Bazley's projection for a perturbed oscillator in three dimensions

(a) A particle in three dimensions has H = −∇² + V with V = V₀ + P, V₀ = r² and P = 12/(r²(r² + 2)) (ħ²/2m = 1). E₀ is its lowest energy with angular momentum ℓ = 1. Bound E₀ from below using only matrix elements of 1/P.
(b) As in (a), with ℓ = 2.
(c) As in (a), with ℓ = 3.

Bounds are rounded outwards (lower ones down, upper ones up). Gaps and percentages come from the rounded numbers as printed.

(a) Writing ψ = rYf(r), with Y a spherical harmonic, makes f a radial function in 5 dimensions, with ∇²f = f″ + 4f′/r and weight r⁴.

With V₀ alone the levels are eₙ = 4n + 5, so E₀ ≥ 5. As P > 0, Cauchy–Schwarz gives P ≥ Σ|φᵢ⟩(M⁻¹)ᵢⱼ⟨φⱼ| over the first few eigenfunctions, with Mᵢⱼ = (φᵢ, φⱼ/P). This leaves all other levels unmoved. Here 1/P = r⁴/12 + r²/6. In units of ‖φ₀‖², integrals are averages over e^(−r²), with ⟨rⁿ⁺²⟩/⟨rⁿ⟩ = (n + 5)/2.

Start with φ₀ = e^(−r²/2):
  M₀₀ = ⟨r²/6 + r⁴/12⟩ = 5/12 + 35/48 = 55/48
The lowest level moves to 5 + 48/55 = 323/55, which is under e₁ = 9 and so bounds E₀.

Add φ₁ = (1 − 2r²/5)e^(−r²/2), of energy 9 and squared norm 2/5:
  M₀₁ = ⟨r²/6 + r⁴/60 − r⁶/30⟩ = 5/12 + 7/48 − 21/16 = −3/4
  M₁₁ = ⟨r²/6 − r⁴/20 − r⁶/25 + r⁸/75⟩ = 5/12 − 7/16 − 63/40 + 231/80 = 31/24
On this span the operator is diag(e) + M⁻¹diag(‖φ‖²) = [[6773/1057, 1728/5285], [864/1057, 10041/1057]]. Its characteristic equation 5285E² − 84070E + 320289 = 0 has no root below 6.32, which is under e₂ = 13 and so bounds E₀.

Upper bound. Take f = (2r² + r⁴)φ with φ = e^(−3r²/4), where the prefactor cancels the denominator of P. Averaging over the normalized φ², ⟨rⁿ⁺²⟩/⟨rⁿ⟩ = (n + 5)/3, so ⟨r²⟩ = 5/3, ⟨r⁴⟩ = 35/9, ⟨r⁶⟩ = 35/3, ⟨r⁸⟩ = 385/9 and ⟨r¹⁰⟩ = 5005/27. Then
  norm = ⟨r⁸ + 4r⁶ + 4r⁴⟩ = 385/9 + 140/3 + 140/9 = 105
  kinetic = ⟨9r¹⁰/4 − 3r⁸ − 11r⁶ + 8r⁴ + 16r²⟩ = 5005/12 − 385/3 − 385/3 + 280/9 + 80/3 = 7855/36
  potential = ⟨r¹⁰ + 4r⁸ + 4r⁶ + 12r⁴ + 24r²⟩ = 5005/27 + 1540/9 + 140/3 + 140/3 + 40 = 13225/27
and E₀ ≤ (7855/36 + 13225/27)/105 = 15293/2268 < 6.75.

So 6.32 ≤ E₀ ≤ 6.75, a gap of 27% of the shift that P causes (1.58). Numerically (uncertified) E₀ ≈ 6.579. On the same scale the lower bounds 5.00, 5.87 and 6.32 miss it by 100%, 45% and 16%, and the upper by 11%.

(b) Writing ψ = r²Yf(r), with Y a spherical harmonic, makes f a radial function in 7 dimensions, with ∇²f = f″ + 6f′/r and weight r⁶.

With V₀ alone the levels are eₙ = 4n + 7, so E₀ ≥ 7. Here 1/P = r⁴/12 + r²/6. In units of ‖φ₀‖², integrals are averages over e^(−r²), with ⟨rⁿ⁺²⟩/⟨rⁿ⟩ = (n + 7)/2.

Start with φ₀ = e^(−r²/2):
  M₀₀ = ⟨r²/6 + r⁴/12⟩ = 7/12 + 21/16 = 91/48
The lowest level moves to 7 + 48/91 = 685/91, which is under e₁ = 11 and so bounds E₀.

Add φ₁ = (1 − 2r²/7)e^(−r²/2), of energy 11 and squared norm 2/7:
  M₀₁ = ⟨r²/6 + r⁴/28 − r⁶/42⟩ = 7/12 + 9/16 − 33/16 = −11/12
  M₁₁ = ⟨r²/6 − r⁴/84 − 5r⁶/147 + r⁸/147⟩ = 7/12 − 3/16 − 165/56 + 429/112 = 215/168
On this span the operator is diag(e) + M⁻¹diag(‖φ‖²) = [[33281/4263, 704/4263], [352/609, 6907/609]]. Its characteristic equation 4263E² − 81630E + 377051 = 0 has no root below 7.78, which is under e₂ = 15 and so bounds E₀.

Upper bound. Take f = (2r² + r⁴)φ with φ = e^(−3r²/4), where the prefactor cancels the denominator of P. Averaging over the normalized φ², ⟨rⁿ⁺²⟩/⟨rⁿ⟩ = (n + 7)/3, so ⟨r²⟩ = 7/3, ⟨r⁴⟩ = 7, ⟨r⁶⟩ = 77/3, ⟨r⁸⟩ = 1001/9 and ⟨r¹⁰⟩ = 5005/9. Then
  norm = ⟨r⁸ + 4r⁶ + 4r⁴⟩ = 1001/9 + 308/3 + 28 = 2177/9
  kinetic = ⟨9r¹⁰/4 − 3r⁸ − 11r⁶ + 8r⁴ + 16r²⟩ = 5005/4 − 1001/3 − 847/3 + 56 + 112/3 = 8743/12
  potential = ⟨r¹⁰ + 4r⁸ + 4r⁶ + 12r⁴ + 24r²⟩ = 5005/9 + 4004/9 + 308/3 + 84 + 56 = 3731/3
and E₀ ≤ (8743/12 + 3731/3)/(2177/9) = 10143/1244 < 8.154.

So 7.780 ≤ E₀ ≤ 8.154, a gap of 39% of the shift that P causes (0.954). Numerically (uncertified) E₀ ≈ 7.9539. On the same scale the lower bounds 7.000, 7.527 and 7.780 miss it by 100%, 45% and 18%, and the upper by 21%.

(c) Writing ψ = r³Yf(r), with Y a spherical harmonic, makes f a radial function in 9 dimensions, with ∇²f = f″ + 8f′/r and weight r⁸.

With V₀ alone the levels are eₙ = 4n + 9, so E₀ ≥ 9. Here 1/P = r⁴/12 + r²/6. In units of ‖φ₀‖², integrals are averages over e^(−r²), with ⟨rⁿ⁺²⟩/⟨rⁿ⟩ = (n + 9)/2.

Start with φ₀ = e^(−r²/2):
  M₀₀ = ⟨r²/6 + r⁴/12⟩ = 3/4 + 33/16 = 45/16
The lowest level moves to 9 + 16/45 = 421/45, which is under e₁ = 13 and so bounds E₀.

Add φ₁ = (1 − 2r²/9)e^(−r²/2), of energy 13 and squared norm 2/9:
  M₀₁ = ⟨r²/6 + 5r⁴/108 − r⁶/54⟩ = 3/4 + 55/48 − 143/48 = −13/12
  M₁₁ = ⟨r²/6 + r⁴/108 − 7r⁶/243 + r⁸/243⟩ = 3/4 + 11/48 − 1001/216 + 715/144 = 283/216
On this span the operator is diag(e) + M⁻¹diag(‖φ‖²) = [[82639/8679, 832/8679], [1248/2893, 38329/2893]]. Its characteristic equation 8679E² − 197626E + 1094515 = 0 has no root below 9.51, which is under e₂ = 17 and so bounds E₀.

Upper bound. Take f = (2r² + r⁴)φ with φ = e^(−3r²/4), where the prefactor cancels the denominator of P. Averaging over the normalized φ², ⟨rⁿ⁺²⟩/⟨rⁿ⟩ = (n + 9)/3, so ⟨r²⟩ = 3, ⟨r⁴⟩ = 11, ⟨r⁶⟩ = 143/3, ⟨r⁸⟩ = 715/3 and ⟨r¹⁰⟩ = 12155/9. Then
  norm = ⟨r⁸ + 4r⁶ + 4r⁴⟩ = 715/3 + 572/3 + 44 = 473
  kinetic = ⟨9r¹⁰/4 − 3r⁸ − 11r⁶ + 8r⁴ + 16r²⟩ = 12155/4 − 715 − 1573/3 + 88 + 48 = 23225/12
  potential = ⟨r¹⁰ + 4r⁸ + 4r⁶ + 12r⁴ + 24r²⟩ = 12155/9 + 2860/3 + 572/3 + 132 + 72 = 24287/9
and E₀ ≤ (23225/12 + 24287/9)/473 < 9.797.

So 9.510 ≤ E₀ ≤ 9.797, a gap of 47% of the shift that P causes (0.616). Numerically (uncertified) E₀ ≈ 9.6164. On the same scale the lower bounds 9.000, 9.355 and 9.510 miss it by 100%, 42% and 17%, and the upper by 29%.